Conserved strings in an Ising model with transverse fields on some sites on a square pyramid

Each site has a spin ½ with Pauli matrices X, Y, Z, and a string is a product of these. Find the lowest eigenvalue E₀, and the next, of
  (a) H = −2Z₁Z₂ − 2Z₁Z₄ − 2Z₁Z₅ − 2Z₂Z₃ − 2Z₂Z₅ − 2Z₃Z₄ − 2Z₃Z₅ − 2Z₄Z₅ − X₂ − 3X₄
  (b) H = Z₁Z₂ + Z₁Z₄ + 2Z₁Z₅ + Z₂Z₃ + 2Z₂Z₅ + Z₃Z₄ + 2Z₃Z₅ + 2Z₄Z₅ − 4X₅
  (c) H = 4Z₁Z₂ + 4Z₁Z₄ + 4Z₁Z₅ + 3Z₂Z₃ + 4Z₂Z₅ + 4Z₃Z₄ + 4Z₃Z₅ + 4Z₄Z₅ − X₃

Lower bounds are rounded down. Percentages come from the rounded numbers as printed.

(a) A sum Σ aP of mutually anticommuting strings squares to Σ a², so it is at least −√(Σ a²). Splitting the terms into such groups,
  −X₂ − 2Z₁Z₂ ≥ −√(1 + 4) = −√5
  −3X₄ − 2Z₁Z₄ ≥ −√(9 + 4) = −√13
  −2Z₂Z₃ − 2Z₃Z₄ − 2Z₁Z₅ − 2Z₂Z₅ − 2Z₃Z₅ − 2Z₄Z₅ ≥ −12 (term by term)
and E₀ ≥ −12 − √5 − √13 ≥ −17.8417.

The independent strings q₁ = Z₁Z₃ and q₂ = Z₁Z₅ commute with each other and with every term, so each can be set to ±1. Since Z₂Z₃ = q₁·Z₁Z₂, Z₂Z₅ = q₂·Z₁Z₂, Z₃Z₄ = q₁·Z₁Z₄, Z₄Z₅ = q₂·Z₁Z₄, Z₁Z₅ = q₂, Z₃Z₅ = q₁q₂,
  H = −2q₂ − 2q₁q₂ + (−2 − 2q₁ − 2q₂)Z₁Z₂ − X₂ + (−2 − 2q₁ − 2q₂)Z₁Z₄ − 3X₄.
Here Z₁Z₂ and X₂ anticommute, and Z₁Z₄ and X₄ anticommute, while the two groups commute. In a sector both groups and their product are traceless, so each gives a square root with either sign.

Each row is a sector. Its lowest level is the constant, if any, minus the length of each vector of coefficients.
q₁ q₂ | constant | coefficients of Z₁Z₂, X₂ | coefficients of Z₁Z₄, X₄ | lowest level
+ + | −4 | (−6, −1) | (−6, −3) | −4 − 3√5 − √37 ≈ −16.791
+ − | 4 | (−2, −1) | (−2, −3) | 4 − √5 − √13 ≈ −1.842
− + | 0 | (−2, −1) | (−2, −3) | −√5 − √13 ≈ −5.842
− − | 0 | (2, −1) | (2, −3) | −√5 − √13 ≈ −5.842

Each choice of the q's and of the roots' signs holds two states. So E₀ = −4 − 3√5 − √37 ≈ −16.7910, with two states. The next level is −√5 − √13, and the gap is 4 + 2√5 − √13 + √37 ≈ 10.9493. The first bound was 6.3% too low.

(b) Grouping the terms,
  −4X₅ + 2Z₁Z₅ ≥ −√(16 + 4) = −2√5
  Z₁Z₂ + Z₂Z₃ + Z₁Z₄ + Z₃Z₄ + 2Z₂Z₅ + 2Z₃Z₅ + 2Z₄Z₅ ≥ −10 (term by term)
and E₀ ≥ −10 − 2√5 ≥ −14.4722.

The independent strings q₁ = Z₁Z₂, q₂ = Z₁Z₃ and q₃ = Z₁Z₄ commute with each other and with every term, so each can be set to ±1. Since Z₂Z₅ = q₁·Z₁Z₅, Z₃Z₅ = q₂·Z₁Z₅, Z₄Z₅ = q₃·Z₁Z₅, Z₁Z₂ = q₁, Z₁Z₄ = q₃, Z₂Z₃ = q₁q₂, Z₃Z₄ = q₂q₃,
  H = q₁ + q₃ + q₁q₂ + q₂q₃ + (2 + 2q₁ + 2q₂ + 2q₃)Z₁Z₅ − 4X₅.
Here Z₁Z₅ and X₅ anticommute. In a sector their sum is traceless, and gives a square root with either sign.

q₁ q₂ q₃ | constant | coefficients of Z₁Z₅, X₅ | lowest level
+ + + | 4 | (8, −4) | 4 − 4√5 ≈ −4.944
+ + − | 0 | (4, −4) | −4√2 ≈ −5.657
+ − + | 0 | (4, −4) | −4√2 ≈ −5.657
+ − − | 0 | (0, −4) | −4
− + + | 0 | (4, −4) | −4√2 ≈ −5.657
− + − | −4 | (0, −4) | −8
− − + | 0 | (0, −4) | −4
− − − | 0 | (−4, −4) | −4√2 ≈ −5.657

Each choice of the q's and of the roots' signs holds two states. So E₀ = −8, with two states. The next level is −4√2, and the gap is 8 − 4√2 ≈ 2.3431. The first bound was 81% too low.

(c) Grouping the terms,
  −X₃ + 4Z₃Z₄ ≥ −√(1 + 16) = −√17
  4Z₁Z₂ + 3Z₂Z₃ + 4Z₁Z₄ + 4Z₁Z₅ + 4Z₂Z₅ + 4Z₃Z₅ + 4Z₄Z₅ ≥ −27 (term by term)
and E₀ ≥ −27 − √17 ≥ −31.1232.

The independent strings q₁ = Z₁Z₂, q₂ = Z₁Z₄ and q₃ = Z₁Z₅ commute with each other and with every term, so each can be set to ±1. Since Z₃Z₄ = q₁q₂·Z₂Z₃, Z₃Z₅ = q₁q₃·Z₂Z₃, Z₁Z₂ = q₁, Z₁Z₄ = q₂, Z₁Z₅ = q₃, Z₂Z₅ = q₁q₃, Z₄Z₅ = q₂q₃,
  H = 4q₁ + 4q₂ + 4q₃ + 4q₁q₃ + 4q₂q₃ + (3 + 4q₁q₂ + 4q₁q₃)Z₂Z₃ − X₃.
Here Z₂Z₃ and X₃ anticommute. In a sector their sum is traceless, and gives a square root with either sign.

q₁ q₂ q₃ | constant | coefficients of Z₂Z₃, X₃ | lowest level
+ + + | 20 | (11, −1) | 20 − √122 ≈ 8.955
+ + − | −4 | (3, −1) | −4 − √10 ≈ −7.162
+ − + | 4 | (3, −1) | 4 − √10 ≈ 0.838
+ − − | −4 | (−5, −1) | −4 − √26 ≈ −9.099
− + + | 4 | (−5, −1) | 4 − √26 ≈ −1.099
− + − | −4 | (3, −1) | −4 − √10 ≈ −7.162
− − + | −12 | (3, −1) | −12 − √10 ≈ −15.162
− − − | −4 | (11, −1) | −4 − √122 ≈ −15.045

Each choice of the q's and of the roots' signs holds two states. So E₀ = −12 − √10 ≈ −15.1623, with two states. The next level is −4 − √122, and the gap is 8 + √10 − √122 ≈ 0.1169. The first bound was 105% too low.